Cutting a C₁₆H₁₂ hydrocarbon with three hexagons into fragments: lower bounds in the Hubbard model

The molecule is C₁₆H₁₂, with the SMILES C=C1C=CC=C2C=CC3=CC=CC(=C)C3=C12. Its 16 carbons, numbered in that order, have one π orbital each, and the 18 bonds are 1–2–…–14, 15–16, 2–16, 6–16, 9–15 and 13–15. The Hamiltonian is H = −t Σ hᵢⱼ + U Σ nᵢ↑nᵢ↓, where hᵢⱼ = Σσ (c†ᵢσ cⱼσ + h.c.) hops along a bond. Here t = 1 and U = 6, so energies are in units of t.

We bound E₀, the lowest energy of this finite lattice model with 16 π electrons, using interacting pieces of at most six atoms.

Bounds are rounded outwards (lower ones down, upper ones up, after a tiny safety margin that can shift even round values). Gaps and percentages come from the printed numbers.

From above, the best determinant found, which breaks spin symmetry with |n↑ − n↓| up to 0.95, gives −5.773 and a matrix-product state of bond dimension 200 gives E₀ ≤ −7.261, with a hopping energy of −13.4. For a lower bound, put xᵢ = nᵢ − 1 and qᵢ = xᵢ²/2. Since Σxᵢ = 0, the on-site terms equal 6Σqᵢ. If H is cut into pieces, E₀ is at least the sum of their lowest eigenvalues, each taken over all electron numbers N and spins S (Anderson's bound).

Start with the bonds. Each term is shared equally among those of the 18 pieces that contain it. Like pieces share a row.

piece | how many | N, S | energy ≥
−h₁₂ + 6q₁ + 2q₂ | 2 | 2, 0 | −0.8285
−h₂₃ + 2q₂ + 3q₃ | 6 | 2, 0 | −1.1085
−h₂,₁₆ + 2(q₂ + q₁₆) | 5 | 2, 0 | −1.2361
−h₃₄ + 3(q₃ + q₄) | 5 | 2, 0 | −1.0001

So E₀ ≥ −2×0.8285 − 6×1.1085 − 5×1.2361 − 5×1.0001 = −19.4890. The pieces' ground states disagree: ⟨q₂⟩ is 0.073 in {1, 2} but 0.138 in {2, 16} (the symmetry-averaged trial state has 0.077). Moving a little of a term to the piece where it contributes the higher energy raises the sum.

The next table tunes the shares, then adds a free-electron piece that spans the whole graph (its minimum is −Σ|one-electron levels|), and then lets overlapping pieces trade terms Sᵢ·Sⱼ, xᵢxⱼ and longer hops that cancel in the sum. A piece that lies inside a larger one is dropped. A linking piece is a bond that those rings miss, with its neighbours if that makes at most six.

pieces | how many | atoms in each | equal | tuned | free piece | trades | gap/hopping energy | seconds
bonds | 18 | 2 | −19.49 | −19.27 | −16.03 | −16.03 | 65% | 0.8
stars (an atom and its neighbours) | 14 | 3–4 | −11.03 | −9.08 | −9.08 | −8.96 | 13% | 1.1
connected triples | 26 | 3 | −12.42 | −10.89 | −10.89 | −10.80 | 26% | 2.2
hexagons with linking pieces | 5 | 4–6 | −9.90 | −9.10 | −9.10 | −9.01 | 13% | 5.0
connected sets of four | 43 | 4 | −12.21 | −8.77 | −8.77 | −8.51 | 9.3% | 12
bonds with all their neighbours | 16 | 4–6 | −10.62 | −8.36 | −8.36 | −8.15 | 6.6% | 22

For the bonds with all their neighbours, the three steps remove 67%, 0% and 6% of the equal shares' gap. The stars end above the hexagons with linking pieces, although the latter have up to six atoms.

Here is a whole certificate on the bonds with all their neighbours, with the shares from the column “tuned” rounded. Five pieces are left with no terms. Copies are images under the twofold symmetry of H. A piece's slack is its mean in the symmetry-averaged trial state less its bound.

piece | copies | N, S | energy ≥ | slack
−0.7h₁₂ − 0.8h₂₃ − 0.4h₂,₁₆ − 0.35h₃₄ + 4.15q₁ + 4q₂ + 4.7q₃ + 0.3q₄ − 0.1q₁₆ | 2 | 5, 1/2 | −1.012 | 0.083
−0.3h₁₂ − 0.2h₂₃ − 0.35h₂,₁₆ − 0.15(h₆,₁₆ + h₁₅,₁₆) + 1.85q₁ + 1.95q₂ + 0.15q₃ + 0.05q₁₅ + 1.9q₁₆ | 2 | 6, 0 | −0.507 | 0.064
−0.1h₂,₁₆ − 0.2h₅₆ − 0.15(h₆₇ + h₁₅,₁₆) − 0.3h₆,₁₆ + 0.25q₅ + 1.8q₆ + 0.15q₇ + 0.1q₁₅ + 1.75q₁₆ | 2 | 6, 0 | −0.402 | 0.080
−0.15(h₂,₁₆ + h₁₃,₁₅) − 0.2(h₆,₁₆ + h₉,₁₅) − 0.4h₁₅,₁₆ + 0.05(q₂ + q₁₃) + 0.1(q₆ + q₉) + 2.4(q₁₅ + q₁₆) | 1 | 6, 0 | −0.473 | 0.109
−0.65h₃₄ − h₄₅ − 0.35h₅₆ + 1.15q₃ + 5.7q₄ + 5.05q₅ − 0.25q₆ | 2 | 3, 1/2 or 5, 1/2 | −1.029 | 0.142
−0.45h₅₆ − 0.85h₆₇ − 0.35h₆,₁₆ − 0.5h₇₈ + 0.7(q₅ + q₈) + 4.35q₆ + 5.15q₇ − 0.1q₁₆ | 2 | 4, 0 or 6, 0 | −1.027 | 0.160

So E₀ ≥ −2×1.012 − 2×0.507 − 2×0.402 − 0.473 − 2×1.029 − 2×1.027 = −8.427. The slacks of all copies add up to 1.167, which is this certificate's gap up to rounding, and 27% of that lies in the piece on {5, 6, 7, 8, 16} and its image. The best entry in the table of all the cuts gives −8.15 ≤ E₀ ≤ −7.261.